A particle in an octomino

· A · · ·
· B C · ·
D E F G H

A to H are unit squares. Bound the lowest eigenvalue λ of the continuum −∇² in the lettered region, with ψ = 0 on its walls. How is the kinetic energy shared between the directions?

Bounds, including the ranges in percent, are rounded outwards (lower ones down, upper ones up). Gaps and those ranges come from the printed bounds.

Enlarging the region lowers λ, so the enclosing 5×3 box gives λ ≥ π²(1/25 + 1/9) ≥ 1.491. Rounding it into a disc of the same area 8 also lowers it (Faber–Krahn), so λ ≥ 2.4048²π/8 ≥ 2.271. Along a wall-to-wall chord of length ℓ, the kinetic energy is at least π²/ℓ² per unit probability. Summed over the axis-parallel chords through a point, 1/ℓ² is 1/25 + 1/9 = 34/225 in E; 1/25 + 1/4 = 29/100 in F; 1/9 + 1/4 = 13/36 in B; 1/4 + 1/4 = 1/2 in C; 1/25 + 1 = 26/25 in D, G and H; 1/9 + 1 = 10/9 in A. So λ ≥ 34π²/225 ≥ 1.491.

The inscribed 2×2 rectangle BCEF gives λ ≤ π²/2 ≤ 4.935. A better trial state mixes the normalized ground states of three rectangles, each extended by zero: u₁ on BCEF (2×2, level 4.935), u₂ on DEFGH (5×1, level 10.27) and u₃ on ABE (1×3, level 10.97). Where they overlap, (∫uᵢuⱼ, ∫∇uᵢ·∇uⱼ) is (0.442, 1.27) for u₁u₂; (0.486, 1.74) for u₁u₃; (0.163, 0.244) for u₂u₃. These are rounded to the safe side, and ψ = 10u₁ + 2u₂ + u₃ has ∫ψ² ≥ 133.052 and ∫|∇ψ|² ≤ 632.126, so λ ≤ 4.751.

Hersch's method gives each shared edge its own number p, and adds p∫ψ² over that edge to the energy on one side and −p∫ψ² on the other, which changes nothing in total. Each square then separates into intervals with these Robin coefficients at their ends (∞ at walls), and λ is at least the lowest square's level. The table gives each interval's two coefficients and its ground state, with rounded constants and coordinates measured within the square, and adds up the exact levels, each rounded down.

square | x ends: ground state | y ends: ground state | level ≥
A | (∞, ∞): sin(πx) | (−2.4, ∞): sinh(2.36(1−y)) | 9.86 − 5.56 = 4.30
B | (∞, 0.3): sin(1.74x) | (−0.2, 2.4): sin(0.982(1−y) + 0.39) | 3.03 + 0.96 = 3.99
C | (−0.3, ∞): sin(1.35(1−x)) | (−0.1, ∞): sin(1.50(1−y)) | 1.82 + 2.26 = 4.08
D | (∞, −2.4): sinh(2.36x) | (∞, ∞): sin(πy) | −5.56 + 9.86 = 4.30
E | (2.4, −0.1): sin(1.06x + 0.42) | (∞, 0.2): sin(1.69y) | 1.12 + 2.85 = 3.97
F | (0.1, 2.4): sin(1.19(1−x) + 0.46) | (∞, 0.1): sin(1.63y) | 1.42 + 2.66 = 4.08
G | (−2.4, 2.4): exp(−2.4x) | (∞, ∞): sin(πy) | −5.76 + 9.86 = 4.10
H | (−2.4, ∞): sinh(2.36(1−x)) | (∞, ∞): sin(πy) | −5.56 + 9.86 = 4.30

Hence λ ≥ 3.97, set by E. Subdividing tightens this. Each row below uses the optimal p on its grid for the lower bound, and Rayleigh–Ritz with piecewise biquadratic functions for the upper one. Graded parts grow as 1:3:5:… from both ends.

parts per side | numbers p | functions | lower | upper | gap/upper | time
1 | 8 | 17 | 4.04 | 4.43 | 8.8% | 10 ms
2 equal | 48 | 97 | 4.14 | 4.36 | 5.0% | 20 ms
4 equal | 224 | 449 | 4.234 | 4.331 | 2.2% | 40 ms
8 equal | 960 | 1921 | 4.280 | 4.324 | 1.0% | 0.1 s
8 graded | 960 | 1921 | 4.299 | 4.320 | 0.49% | 90 ms
16 graded | 3968 | 7937 | 4.3129 | 4.3189 | 0.14% | 0.5 s

The certificate's 3.97 closes 83% of the gap between Faber–Krahn's 2.271 and the upper bound 4.3189.

Let T be the ground state's kinetic energy along the x axis. Multiplying that term by t is the same as dividing lengths along the axis by √t, and the new level is at most 4.3189 + (t − 1)T.

t | lower | upper | hence
0.25 | 2.4952 | 2.5012 | T ≤ 2.44
0.64 | 3.5524 | 3.5604 | T ≤ 2.13
0.81 | 3.9233 | 3.9323 | T ≤ 2.09
1.21 | 4.708 | 4.720 | T ≥ 1.85
1.44 | 5.118 | 5.132 | T ≥ 1.81
4 | 8.354 | 8.381 | T ≥ 1.34

With 4.3129 ≤ λ ≤ 4.3189, T is 42% to 49% of λ along x (the best trial state has 45.6%).